Moment hierarchy for the spin-1/2 XXZ model on the checkerboard lattice, J = (1, 0.5), Δ = 0.5

Spins 1/2 with Pauli matrices X, Y, Z sit on the infinite checkerboard lattice (a square lattice with both diagonals in every other square). Its 2D cell has two sites (A1, A2), and A2(1,0) is A2 shifted by (1,0) cells. Each cell's six bonds form two symmetry classes:
class 1, J₁ = 1: A1–A2, A1–A2(1,0), A1–A2(0,1), A1–A2(1,1) (making a connected net)
class 2, J₂ = 0.5: A1–A1(0,1), A2–A2(1,0) (making chains)
H = Σ J (XᵢXⱼ + YᵢYⱼ + Δ ZᵢZⱼ) counts each bond once, with Δ = 0.5. Bound the ground-state energy per site, e.

Bounds and proved ranges are rounded outwards (lower ends down, upper ends up). Gaps and percentages come from the printed numbers.

Let t₁, t₂ be the means of ⟨XX + YY⟩ over each class and z₁, z₂ those of ⟨ZZ⟩ over each class. Then e = 2t₁ + 0.5 t₂ + z₁ + 0.25 z₂. Averaged over spin rotations about z, a bond has ⟨XX⟩ = ⟨YY⟩ = t/2. Squares give a first bound. Products are symmetrized, so that anticommuting strings cancel, and a string outside H is bounded by ±1.
Call A1 site 0 and A2, A2(1,0), A2(0,1), A2(1,1), A1(0,1), A1(0,−1) sites 1 to 6, with T₁ = X₀X₁+X₀X₂+X₀X₃+X₀X₄+Y₀Y₁+Y₀Y₂+Y₀Y₃+Y₀Y₄, T₂ = X₀X₅+X₀X₆+Y₀Y₅+Y₀Y₆, T₃ = Z₀Z₁+Z₀Z₂+Z₀Z₃+Z₀Z₄ and T₄ = Z₀Z₅+Z₀Z₆. For V = 6.31 + T₁ + 0.33 T₂ + 0.62 T₃ + 0.2 T₄,
  0 ≤ V² = 39.8161 + 12.62 T₁ + 4.1646 T₂ + 7.8244 T₃ + 2.524 T₄ + T₁² + 0.66 T₁T₂ + 1.24 T₁T₃ + 0.4 T₁T₄ + 0.1089 T₂² + 0.4092 T₂T₃ + 0.132 T₂T₄ + 0.3844 T₃² + 0.248 T₃T₄ + 0.04 T₄².
On average T₁ = 4t₁, T₂ = 2t₂, T₃ = 4z₁, T₄ = 2z₂, T₁² ≤ 24 + 4t₂ − 8z₁, T₁T₂ ≤ 8 + 4t₁, T₁T₃ = −4t₁, T₁T₄ = 0, T₂² ≤ 8 − 4z₂, T₂T₃ = 0, T₂T₄ = −2t₂, T₃² ≤ 12 + 4z₂, T₃T₄ ≤ 4 + 4z₁ and T₄² ≤ 4, so 48.16 t₁ + 12.0652 t₂ + 24.2896 z₁ + 6.15 z₂ ≥ −75.7321.
Multiplying by 0.04144 gives e ≥ −3.13834 + R, with the remainder R = 0.00425 t₁ + 0.00002 t₂ − 0.00657 z₁ − 0.00486 z₂ (rounded away from zero). Since t₁ ≥ −2, t₂ ≥ −2, z₁ ≤ 1 and z₂ ≤ 1, R ≥ −0.01997. So e ≥ −3.1584.

Any state bounds e from above. These repeat a unit along the given cell vectors, perhaps with commuting or disjoint gates on top, so that interval arithmetic can evaluate them on the infinite lattice.
optimized unit | repeated by | e ≤
two unentangled spins | (1,0) (0,1) | −1.5 + 10⁻⁶
two spins with 6 commuting gates exp(−iθSᶻSᶻ), one a bond, in local axes | (1,0) (0,1) | −1.9026
one 16-site cluster | (2,2) (2,−2) | −1.8692
one 16-site cluster joined by three 4-site gates | (2,2) (2,−2) | −1.9675

The matrix ⟨P†Q⟩ over any list of operators is positive semidefinite in every state. A ground state averaged over symmetries keeps its energy, so entries can be equated under translations and 8 point operations, and many vanish or coincide by spin symmetries and time reversal. Optimizing over the remaining entries, or moments, is a semidefinite program, whose dual certificate is verified in interval arithmetic. The list is centred on A1, with 1 included, and reach is the sum of an operator's sites' distances from the centre, in bonds. For example, with A1, A2, A1(0,1), A2(1,0) as sites 0 to 3, the matrix's real part includes
P \ Q | X₀ | X₁ | X₂ | iZ₀Y₂ | iZ₀Y₃
X₀ | 1 | (1/2)t₁ | (1/2)t₂ | (1/2)t₂ | (1/2)t₁
X₁ | (1/2)t₁ | 1 | ⟨X₁X₂⟩ | 0 | 0
X₂ | (1/2)t₂ | ⟨X₁X₂⟩ | 1 | −z₂ | 0
iZ₀Y₂ | (1/2)t₂ | 0 | −z₂ | 1 | ⟨X₁X₂⟩
iZ₀Y₃ | (1/2)t₁ | 0 | 0 | ⟨X₁X₂⟩ | 1

rung | operators added (how many) | moments | e ≥ | relative gap to −1.9675 | uncertified t₁, t₂, z₁, z₂ | seconds
1 | X, Y, Z to reach 1 (21); H's own bond strings to reach 1 (18) | 12 | −2.2240 | 13% | −1.16, 0.82, −0.34, 0.11 | <0.1
2 | X, Y, Z to reach 2 (69); H's own bond strings to reach 3 (90) | 257 | −2.2240 | 13% | −1.16, 0.82, −0.34, 0.11 | 0.2
3 | other Pauli strings on bonds to reach 3 (180) | 504 | −2.1080 | 7.1% | −1.06, 0.66, −0.33, 0.09 | 0.5
4 | products of spins two steps apart to reach 2 (225) | 1160 | −2.0920 | 6.3% | −1.06, 0.65, −0.33, 0.08 | 2
5 | three-spin products to reach 2 (405) | 1160 | −2.0622 | 4.8% | −1.05, 0.67, −0.33, 0.09 | 4
6 | X, Y, Z to reach 5 (357); H's own bond strings to reach 4 (156); other Pauli strings on bonds to reach 4 (312); three-spin products to reach 3 (945) | 6311 | −2.0369 | 3.5% | −1.04, 0.67, −0.32, 0.09 | 91
Three-spin products live on connected triples.

Starting from rung 5's −2.0622, each group of operators is either dropped or extended by one shell, and the extensions' gains were used to choose rung 6:
operators | e ≥ if dropped | next reach (how many) | moments | e ≥ if extended
X, Y, Z | −2.0757 | 3 (141) | 1681 | −2.0556
H's own bond strings | −2.0631 | 4 (156) | 1612 | −2.0612
other Pauli strings on bonds | −2.0781 | 4 (312) | 1693 | −2.0583
products of spins two steps apart | −2.0733 | not run | – | –
three-spin products | −2.0920 | 3 (945) | 1756 | −2.0498
Dropping three-spin products costs most, 0.0298 or 31% of that rung's gap. Of the extensions that were run, that of three-spin products gains most, 0.0124 or 13% of that rung's gap.

Rung 6 raises the −3.1584 worked out above to −2.0369, with a separate certificate that isn't printed. So −2.0369 ≤ e ≤ −1.9675, which is 0.4675 to 0.5369 below the unentangled state's −1.5. Diagonalizing 16 sites with periods (2,2) (2,−2) gives an uncertified −2.0567, which the lower bound rules out for the infinite lattice. Minimizing and maximizing a mean under rung 5 and e ≤ −1.9675 bounds it too.
symmetry-averaged mean | rung 6, uncertified | best trial state | proved range
t₁ | −1.037 | −1.033 | −1.119 to −0.848
t₂ | 0.667 | 0.731 | 0.233 to 0.954
z₁ | −0.318 | −0.286 | not run
z₂ | 0.088 | 0.075 | −0.114 to 0.353
XX on A1–A1(1,0) (2 steps) | 0.355 | not run | 0.144 to 0.503
XX on A1–A1(1,1) (2 steps) | 0.322 | not run | 0.083 to 0.482
XX on A1–A1(2,0) (3 steps) | 0.273 | not run | −0.251 to 0.560
XX on A1–A2(−1,−1) (3 steps) | −0.309 | not run | not run
XX on A1–A1(2,2) (4 steps) | 0.288 | not run | not run

At other values of Δ, rung 5 and a state with commuting gates, its repeating unit and angles chosen afresh for each row, give these bounds, beside the rung's uncertified means:
Δ | e ≥ | e ≤ | relative gap | t₁ | t₂ | z₁ | z₂ | XX on A1–A1(1,0)
−0.1 | −1.7490 | −1.6707 | 4.7% | −1.10 | 0.82 | −0.23 | 0.06 | 0.45
0.1 | −1.8421 | −1.7401 | 5.9% | −1.09 | 0.78 | −0.26 | 0.06 | 0.42
0.3 | −1.9467 | −1.8180 | 7.1% | −1.07 | 0.73 | −0.29 | 0.07 | 0.39
0.7 | −2.1893 | −1.9924 | 9.9% | −1.01 | 0.61 | −0.36 | 0.12 | 0.32
0.9 | −2.3306 | −2.0864 | 12% | −0.96 | 0.52 | −0.42 | 0.19 | 0.28
1.3 | −2.6777 | −2.4952 | 7.3% | −0.77 | 0.30 | −0.61 | 0.44 | 0.16